O₂¹⁴⁺ at a bond length of 0.5, lowest ³Σu⁺ state: a two-sided bound from Temple's inequality, with a James–Coolidge function

Electrons 1 and 2 move around two fixed nuclei on the z axis: A, of charge 8, at z = −0.25, and B, of charge 8, at z = 0.25. Electron 1's distances from them are a₁ and b₁, electron 2's are a₂ and b₂, u is the distance between the electrons, and ∇ acts on the coordinates of both. E is the lowest level that is unchanged by rotations about the axis and by reflections in planes through it, is odd in z, and is antisymmetric in 1 and 2. In atomic units, without the constant Coulomb energy between A and B,
  H = −∇²/2 + V, with V = −8/a₁ − 8/a₂ − 8/b₁ − 8/b₂ + 1/u.
The task is to bound E from both sides, without a basis set. Proved bounds are rounded outwards at each step, starting from unrounded values, and the window comes from the printed bounds.

Use the prolate spheroidal coordinates λ₁ = (a₁ + b₁)/0.5 and μ₁ = (a₁ − b₁)/0.5, let p₁ = λ₁² − μ₁², and likewise for electron 2, so that V = 1/u − 64λ₁/p₁ − 64λ₂/p₂. The state is a function of λ₁, μ₁, λ₂, μ₂ and u that is antisymmetric in 1 and 2, and odd when μ₁ and μ₂ both change sign. With Δ = ∇²,
  |∇λ₁|² = 16(λ₁² − 1)/p₁, |∇μ₁|² = 16(1 − μ₁²)/p₁, |∇u|² = 2, Δλ₁ = 32λ₁/p₁, Δμ₁ = −32μ₁/p₁, Δu = 4/u,
  ∇λ₁·∇u = (λ₁(p₁ − λ₂² − μ₂² + 16u²) + 2λ₂μ₁μ₂)/(2up₁),
  ∇μ₁·∇u = −(μ₁(−p₁ − λ₂² − μ₂² + 16u²) + 2λ₁λ₂μ₂)/(2up₁),
and likewise with 1 and 2 exchanged. The other products of gradients are 0.

Let E₁ be the next level among states of this form. On these states (H − E)(H − E₁) ≥ 0, as no level lies between. For a trial state with mean ⟨H⟩ < E₁ and variance σ² = ⟨H²⟩ − ⟨H⟩², that gives
  ⟨H⟩ − σ²/(E₁ − ⟨H⟩) ≤ E ≤ ⟨H⟩ (Temple's inequality).
E₁ may be replaced by a proved lower bound that is still above ⟨H⟩, but not by a variational estimate, which is too high. So first bound E₁ from below.

Leaving out the repulsion can only lower each level, and leaves sums of two orbital energies. The two orbitals have opposite angular momenta about the axis, and a larger angular momentum costs more. The lowest such state of this form is 1σg1σu, and every other is at least as high as 1σg2σu, 2σg1σu or 1πu1πg.

To bound the orbital energies from below, let T = (k² − ∇²)/2 for one electron, and let −U be its attraction to the nuclei. By the Birman–Schwinger principle, it has as many levels below −k²/2 as kT⁻¹U has eigenvalues above k. For one nucleus of charge Z, that operator's eigenvalues are Z/n, and its eigenfunctions are the Sturmians of shell n, which are hydrogen-like orbitals that all have the exponent k. Keep the shells n ≤ N on each nucleus, and raise its other eigenvalues to Z/(N + 1). The result is the constant 16/(N + 1) plus an operator of finite rank, whose eigenvalues come from the Sturmians' overlaps, such as (1 + kR) exp(−kR) for two 1s Sturmians a distance R apart. Solving for k, separately for each parity in x, y and z, gives these lower bounds:
  orbital | N = 1 | N = 2 | N = 3
  1σg | −72.85 | −58.97 | −54.19
  2σg | −32.01 | −25.90 | −22.27
  1σu | −71.17 | −55.45 | −49.31
  1πu | −32.01 | −24.59 | −22.93
  2σu | −32.01 | −21.82 | −18.23
  1πg | −32.01 | −19.43 | −16.01
Those for N = 3 were verified in interval arithmetic. They give −72.42 for 1σg2σu, −71.58 for 2σg1σu and −38.94 for 1πu1πg, which proves E₁ ≥ −72.42.

Now take ψ = P exp(−S), with P a polynomial and S = α(λ₁ + λ₂). Then
  Hψ = (WP + ∇S·∇P − ΔP/2) exp(−S), with W = V + ΔS/2 − |∇S|²/2.
If every term of P has a factor 1 + u/2 or u², the term P/u cancels from Hψ, which simplifies the integrals, though a triplet's exact cusp would need 1 + u/4. The variance is the mean square of Hψ/ψ − ⟨H⟩, the deviation of the local energy. The tables of regions show where that is large, but do not steer the search. Each round screens the unused terms in a fixed list of 48, with rough integrals and exponents. It shortlists the three that look best and, at random, up to three that look poorer, optimizes these more accurately, and keeps whichever gives the least σ². From round 4 on, it also keeps the runner-up, not counting near-ties, if that cuts σ² by a further 12% or so. For each state that is kept, P is optimized again after S is rounded. These rounds are only computed, and the last state is then treated rigorously.

Start with S = 2.3(λ₁ + λ₂) and P = (1 + u/2)(μ₁ − μ₂).
Then ⟨H⟩ ≈ −87.8 and σ² ≈ 510. Temple's correction is about 510/15 ≈ 34.

Round 1. Of five regions, which may overlap, these have the largest shares of the variance:
  region | probability | share of σ² | mean deviation there
  an electron within 0.05 of a nucleus | 6% | 53% | −43
  an electron over 0.3 from both nuclei | 27% | 15% | 2
  μ₁μ₂ < −0.4 | 32% | 58% | −17
With the parameters that minimize σ² for each shortlisted term:
  term | its coefficient | ⟨H⟩ | σ²
  (1 + u/2)(λ₂³μ₁ − λ₁³μ₂) | 0.043 | −87.6 | 502
  u²(μ₁³ − μ₂³) | 5.4 | −91.7 | 155
  u²(μ₁²μ₂ − μ₁μ₂²) | −10 | −92.2 | 135
  (1 + u/2)(λ₁μ₁³μ₂² − λ₂μ₁²μ₂³) | 1.8 | −92.2 | 176
Keep u²(μ₁²μ₂ − μ₁μ₂²). Rounded, S = 2.6(λ₁ + λ₂) and P = (1 + u/2)(μ₁ − μ₂) − 10u²(μ₁²μ₂ − μ₁μ₂²).
Then ⟨H⟩ ≈ −92.2 and σ² ≈ 140. Temple's correction is about 140/20 ≈ 7.0.

Round 2. Of five regions, which may overlap, these have the largest shares of the variance:
  region | probability | share of σ² | mean deviation there
  an electron within 0.05 of a nucleus | 10% | 22% | −7
  an electron over 0.3 from both nuclei | 19% | 25% | −1
  μ₁μ₂ < −0.4 | 65% | 29% | 1
With the parameters that minimize σ² for each shortlisted term:
  term | its coefficient | ⟨H⟩ | σ²
  (1 + u/2)(λ₁³μ₁ − λ₂³μ₂) | 0.14 | −92.56 | 108
  u²(λ₁λ₂μ₁ − λ₁λ₂μ₂) | 1.8 | −92.34 | 111
  u²(μ₁³ − μ₂³) | 3.5 | −92.81 | 73.3
Two more, within 2% of the best, are left out of the table.
Keep u²(μ₁³ − μ₂³). Rounded, S = 2.6(λ₁ + λ₂) and P = (1 + u/2)(μ₁ − μ₂) − 6u²(μ₁²μ₂ − μ₁μ₂²) + 4u²(μ₁³ − μ₂³).
Then ⟨H⟩ ≈ −92.81 and σ² ≈ 74. Temple's correction is about 74/20 ≈ 3.7.

Round 3. Of five regions, which may overlap, these have the largest shares of the variance:
  region | probability | share of σ² | mean deviation there
  an electron within 0.05 of a nucleus | 10% | 26% | −1
  an electron over 0.3 from both nuclei | 21% | 27% | 1
  μ₁μ₂ < −0.4 | 60% | 36% | within ±0.5
With the parameters that minimize σ² for each shortlisted term:
  term | its coefficient | ⟨H⟩ | σ²
  (1 + u/2)(λ₂μ₁²μ₂ − λ₁μ₁μ₂²) | −0.63 | −92.99 | 50.7
  (1 + u/2)(λ₂μ₁ − λ₁μ₂) | −0.12 | −92.82 | 72.3
  (1 + u/2)(λ₁²λ₂μ₁ − λ₁λ₂²μ₂) | 0.38 | −93.06 | 47.9
  (1 + u/2)(λ₂²μ₁³ − λ₁²μ₂³) | −0.068 | −92.82 | 70.7
  (1 + u/2)(μ₁³ − μ₂³) | no gain (meaning under about 1%)
One more, within 2% of the best, is left out of the table.
Keep (1 + u/2)(λ₁²λ₂μ₁ − λ₁λ₂²μ₂). Rounded, S = 2.9(λ₁ + λ₂) and P = (1 + u/2)(μ₁ − μ₂ + 0.4(λ₁²λ₂μ₁ − λ₁λ₂²μ₂)) − 10u²(μ₁²μ₂ − μ₁μ₂²) + 6u²(μ₁³ − μ₂³).
Then ⟨H⟩ ≈ −93.03 and σ² ≈ 48. Temple's correction is about 48/21 ≈ 2.3.

Round 4. Of five regions, which may overlap, these have the largest shares of the variance:
  region | probability | share of σ² | mean deviation there
  an electron within 0.05 of a nucleus | 9% | 17% | −2
  an electron over 0.3 from both nuclei | 20% | 20% | within ±0.5
  μ₁μ₂ < −0.4 | 57% | 34% | −1
With the parameters that minimize σ² for each shortlisted term:
  term | its coefficient | ⟨H⟩ | σ²
  (1 + u/2)(μ₁²μ₂ − μ₁μ₂²) | −0.99 | −93.13 | 33.8
  u³(μ₁²μ₂ − μ₁μ₂²) | 8.7 | −93.09 | 43.7
  (1 + u/2)(λ₁λ₂μ₁²μ₂ − λ₁λ₂μ₁μ₂²) | −0.86 | −93.11 | 34.5
  (1 + u/2)(λ₂μ₁²μ₂ − λ₁μ₁μ₂²) | −0.77 | −93.16 | 32.4
  u³(λ₂μ₁ − λ₁μ₂) | −1.1 | −93.08 | 47.0
Keep (1 + u/2)(λ₂μ₁²μ₂ − λ₁μ₁μ₂²). Rounded, S = 2.8(λ₁ + λ₂) and P = (1 + u/2)(μ₁ − μ₂ + 0.3(λ₁²λ₂μ₁ − λ₁λ₂²μ₂) − 0.8(λ₂μ₁²μ₂ − λ₁μ₁μ₂²)) − 7u²(μ₁²μ₂ − μ₁μ₂²) + 6u²(μ₁³ − μ₂³).
Then ⟨H⟩ ≈ −93.16 and σ² ≈ 33. Temple's correction is about 33/21 ≈ 1.6.

Round 5. Of five regions, which may overlap, these have the largest shares of the variance:
  region | probability | share of σ² | mean deviation there
  an electron within 0.05 of a nucleus | 10% | 21% | −2
  an electron over 0.3 from both nuclei | 20% | 22% | within ±0.5
  μ₁μ₂ < −0.4 | 59% | 39% | −0.1
With the parameters that minimize σ² for each shortlisted term:
  term | its coefficient | ⟨H⟩ | σ²
  (1 + u/2)(λ₂μ₁³ − λ₁μ₂³) | 0.54 | −93.23 | 22.1
  (1 + u/2)(λ₁λ₂μ₁³ − λ₁λ₂μ₂³) | 0.48 | −93.24 | 21.7
  u²(λ₂²μ₁ − λ₁²μ₂) | −0.27 | −93.17 | 31.9
  (1 + u/2)(μ₁³ − μ₂³) | 0.63 | −93.24 | 20.9
  (1 + u/2)(μ₁²μ₂ − μ₁μ₂²) | −0.34 | −93.16 | 32.1
Keep (1 + u/2)(μ₁³ − μ₂³). Rounded, S = 2.8(λ₁ + λ₂) and P = (1 + u/2)(μ₁ − μ₂ + 0.5(λ₁²λ₂μ₁ − λ₁λ₂²μ₂) − 1.4(λ₂μ₁²μ₂ − λ₁μ₁μ₂²) + 0.63(μ₁³ − μ₂³)) − 9u²(μ₁²μ₂ − μ₁μ₂²) + 4u²(μ₁³ − μ₂³).
Then ⟨H⟩ ≈ −93.24 and σ² ≈ 22. Temple's correction is about 22/21 ≈ 1.0.

Round 6. With the parameters that minimize σ² for each shortlisted term:
  term | its coefficient | ⟨H⟩ | σ²
  (1 + u/2)(μ₁⁴μ₂³ − μ₁³μ₂⁴) | −1.1 | −93.30 | 12.2
  u²(μ₁⁴μ₂ − μ₁μ₂⁴) | −5.7 | −93.29 | 12.7
  u³(μ₁ − μ₂) | −6.7 | −93.31 | 13.2
  (1 + u/2)(λ₂²μ₁²μ₂ − λ₁²μ₁μ₂²) | no gain
The table's best two together give σ² ≈ 9.92.
Keep (1 + u/2)(μ₁⁴μ₂³ − μ₁³μ₂⁴) and u²(μ₁⁴μ₂ − μ₁μ₂⁴). Rounded, S = 2.6(λ₁ + λ₂) and P = (1 + u/2)(μ₁ − μ₂ + 0.28(λ₁²λ₂μ₁ − λ₁λ₂²μ₂) − 1.6(λ₂μ₁²μ₂ − λ₁μ₁μ₂²) + 0.8(μ₁³ − μ₂³) − 0.8(μ₁⁴μ₂³ − μ₁³μ₂⁴)) − u²(μ₁²μ₂ − μ₁μ₂²) + 1.5u²(μ₁³ − μ₂³) − 3u²(μ₁⁴μ₂ − μ₁μ₂⁴).
Then ⟨H⟩ ≈ −93.30 and σ² ≈ 10. Temple's correction is about 10/21 ≈ 0.48.

Round 7. Of five regions, which may overlap, these have the largest shares of the variance:
  region | probability | share of σ² | mean deviation there
  an electron within 0.05 of a nucleus | 9% | 21% | −0.3
  an electron over 0.3 from both nuclei | 22% | 30% | 1.3
  μ₁μ₂ < −0.4 | 58% | 33% | −0.7
With the parameters that minimize σ² for each shortlisted term:
  term | its coefficient | ⟨H⟩ | σ²
  (1 + u/2)(λ₂μ₁⁴μ₂ − λ₁μ₁μ₂⁴) | 0.10 | −93.31 | 9.79
  (1 + u/2)(λ₁³μ₁ − λ₂³μ₂) | no gain
  u⁴(μ₁ − μ₂) | −3.6 | −93.34 | 7.24
  u³(λ₂μ₁ − λ₁μ₂) | −1.3 | −93.33 | 7.76
One more, within 2% of the best, is left out of the table.
Keep u⁴(μ₁ − μ₂). Rounded, S = 2.6(λ₁ + λ₂) and P = (1 + u/2)(μ₁ − μ₂ + 0.34(λ₁²λ₂μ₁ − λ₁λ₂²μ₂) − 1.6(λ₂μ₁²μ₂ − λ₁μ₁μ₂²) + 0.82(μ₁³ − μ₂³) − 0.67(μ₁⁴μ₂³ − μ₁³μ₂⁴)) − 4u²(μ₁²μ₂ − μ₁μ₂²) + 2u²(μ₁³ − μ₂³) − 2.8u²(μ₁⁴μ₂ − μ₁μ₂⁴) − 4u⁴(μ₁ − μ₂).
Then ⟨H⟩ ≈ −93.34 and σ² ≈ 7.5. Temple's correction is about 7.5/21 ≈ 0.36.

Round 8. With the parameters that minimize σ² for each shortlisted term:
  term | its coefficient | ⟨H⟩ | σ²
  (1 + u/2)(λ₁λ₂μ₁ − λ₁λ₂μ₂) | 0.24 | −93.34 | 6.92
  (1 + u/2)(μ₁²μ₂ − μ₁μ₂²) | −0.96 | −93.36 | 5.33
  (1 + u/2)(λ₁μ₁²μ₂ − λ₂μ₁μ₂²) | −0.43 | −93.36 | 5.85
  (1 + u/2)(λ₂μ₁³ − λ₁μ₂³) | no gain
  u²(λ₂μ₁³ − λ₁μ₂³) | −0.40 | −93.34 | 7.17
  (1 + u/2)(λ₂²μ₁²μ₂ − λ₁²μ₁μ₂²) | 0.46 | −93.36 | 5.77
Keep (1 + u/2)(μ₁²μ₂ − μ₁μ₂²). Rounded, S = 2.5(λ₁ + λ₂) and P = (1 + u/2)(μ₁ − μ₂ + 0.26(λ₁²λ₂μ₁ − λ₁λ₂²μ₂) − (λ₂μ₁²μ₂ − λ₁μ₁μ₂²) + 0.9(μ₁³ − μ₂³) − 0.7(μ₁⁴μ₂³ − μ₁³μ₂⁴) − 0.92(μ₁²μ₂ − μ₁μ₂²)) − 2u²(μ₁²μ₂ − μ₁μ₂²) + 1.4u²(μ₁³ − μ₂³) − 3.1u²(μ₁⁴μ₂ − μ₁μ₂⁴) − 3.3u⁴(μ₁ − μ₂).
Then ⟨H⟩ ≈ −93.36 and σ² ≈ 5.5. Temple's correction is about 5.5/21 ≈ 0.26.

Round 9. Of five regions, which may overlap, these have the largest shares of the variance:
  region | probability | share of σ² | mean deviation there
  an electron within 0.05 of a nucleus | 10% | 21% | 0.1
  an electron over 0.3 from both nuclei | 21% | 33% | 0.7
  μ₁μ₂ < −0.4 | 58% | 30% | −0.5
With the parameters that minimize σ² for each shortlisted term:
  term | its coefficient | ⟨H⟩ | σ²
  (1 + u/2)(λ₁μ₁³ − λ₂μ₂³) | 0.33 | −93.38 | 4.13
  (1 + u/2)(λ₁μ₁³μ₂² − λ₂μ₁²μ₂³) | 0.50 | −93.37 | 4.34
  (1 + u/2)(λ₁²μ₁³ − λ₂²μ₂³) | 0.12 | −93.37 | 4.49
  (1 + u/2)(λ₁³μ₁ − λ₂³μ₂) | no gain
  u²(λ₁μ₁³ − λ₂μ₂³) | 0.61 | −93.36 | 5.19
The table's best two together give σ² ≈ 3.48.
Keep (1 + u/2)(λ₁μ₁³ − λ₂μ₂³) and (1 + u/2)(λ₁μ₁³μ₂² − λ₂μ₁²μ₂³). Rounded, S = 2.44(λ₁ + λ₂) and P = (1 + u/2)(μ₁ − μ₂ + 0.15(λ₁²λ₂μ₁ − λ₁λ₂²μ₂) − 0.7(λ₂μ₁²μ₂ − λ₁μ₁μ₂²) + 0.54(μ₁³ − μ₂³) − 0.6(μ₁⁴μ₂³ − μ₁³μ₂⁴) − 1.2(μ₁²μ₂ − μ₁μ₂²) + 0.3(λ₁μ₁³ − λ₂μ₂³) + 0.4(λ₁μ₁³μ₂² − λ₂μ₁²μ₂³)) + 0.4u²(μ₁²μ₂ − μ₁μ₂²) + 0.7u²(μ₁³ − μ₂³) − 3.3u²(μ₁⁴μ₂ − μ₁μ₂⁴) − 2u⁴(μ₁ − μ₂).
Then ⟨H⟩ ≈ −93.38 and σ² ≈ 3.6. Temple's correction is about 3.6/21 ≈ 0.17.

Round 10. With the parameters that minimize σ² for each shortlisted term:
  term | its coefficient | ⟨H⟩ | σ²
  u³(μ₁³ − μ₂³) | −2.8 | −93.38 | 3.13
  u²(λ₂μ₁³ − λ₁μ₂³) | −0.33 | −93.38 | 3.42
  (1 + u/2)(λ₁³μ₁ − λ₂³μ₂) | no gain
  (1 + u/2)(μ₁⁴μ₂ − μ₁μ₂⁴) | −0.30 | −93.38 | 2.86
One more, within 2% of the best, is left out of the table.
Keep (1 + u/2)(μ₁⁴μ₂ − μ₁μ₂⁴). Rounded, S = 2.4(λ₁ + λ₂) and P = (1 + u/2)(μ₁ − μ₂ + 0.12(λ₁²λ₂μ₁ − λ₁λ₂²μ₂) − 0.5(λ₂μ₁²μ₂ − λ₁μ₁μ₂²) + 0.6(μ₁³ − μ₂³) − 0.4(μ₁⁴μ₂³ − μ₁³μ₂⁴) − 1.2(μ₁²μ₂ − μ₁μ₂²) + 0.2(λ₁μ₁³ − λ₂μ₂³) + 0.63(λ₁μ₁³μ₂² − λ₂μ₁²μ₂³) − 0.3(μ₁⁴μ₂ − μ₁μ₂⁴)) + 0.6u²(μ₁²μ₂ − μ₁μ₂²) + 0.4u²(μ₁³ − μ₂³) − 2.5u²(μ₁⁴μ₂ − μ₁μ₂⁴) − 1.5u⁴(μ₁ − μ₂).
Then ⟨H⟩ ≈ −93.39 and σ² ≈ 3.0. Temple's correction is about 3.0/21 ≈ 0.14.

Round 11. Of five regions, which may overlap, these have the largest shares of the variance:
  region | probability | share of σ² | mean deviation there
  an electron within 0.05 of a nucleus | 10% | 23% | within ±0.05
  an electron over 0.3 from both nuclei | 21% | 32% | 0.4
  μ₁μ₂ < −0.4 | 59% | 29% | within ±0.05
With the parameters that minimize σ² for each shortlisted term:
  term | its coefficient | ⟨H⟩ | σ²
  (1 + u/2)(λ₁μ₁ − λ₂μ₂) | 0.25 | −93.39 | 2.60
  (1 + u/2)(λ₂μ₁³ − λ₁μ₂³) | no gain
  (1 + u/2)(λ₁μ₁²μ₂ − λ₂μ₁μ₂²) | −0.43 | −93.39 | 2.54
One more, within 2% of the best, is left out of the table.
Keep (1 + u/2)(λ₁μ₁²μ₂ − λ₂μ₁μ₂²). Rounded, S = 2.5(λ₁ + λ₂) and P = (1 + u/2)(μ₁ − μ₂ + 0.18(λ₁²λ₂μ₁ − λ₁λ₂²μ₂) − 0.9(λ₂μ₁²μ₂ − λ₁μ₁μ₂²) + 0.53(μ₁³ − μ₂³) − 0.4(μ₁⁴μ₂³ − μ₁³μ₂⁴) − 0.25(μ₁²μ₂ − μ₁μ₂²) + 0.3(λ₁μ₁³ − λ₂μ₂³) + 0.8(λ₁μ₁³μ₂² − λ₂μ₁²μ₂³) − 0.33(μ₁⁴μ₂ − μ₁μ₂⁴) − 0.5(λ₁μ₁²μ₂ − λ₂μ₁μ₂²)) + 1.6u²(μ₁²μ₂ − μ₁μ₂²) + 0.8u²(μ₁³ − μ₂³) − 3u²(μ₁⁴μ₂ − μ₁μ₂⁴) − 1.7u⁴(μ₁ − μ₂).
Then σ² ≈ 2.6.
One more round still finds a gain, but only 11 rounds were planned, so stop here.

For the last state kept, Neumann's expansion of 1/u reduces the integrals to one dimension, where they were enclosed in interval arithmetic. One term of (Hψ)² has a factor 1/u², which that expansion can't treat. It is the square of a vector's component along the line between the electrons, and where they are close it was bounded by the whole vector's square, which adds a little to the variance. The result is ⟨H⟩ ≈ −93.3851 and σ² ≤ 2.66. Temple's correction is at most 2.66/20.9 ≤ 0.128, which proves −93.514 ≤ E ≤ −93.385, a window of 0.13.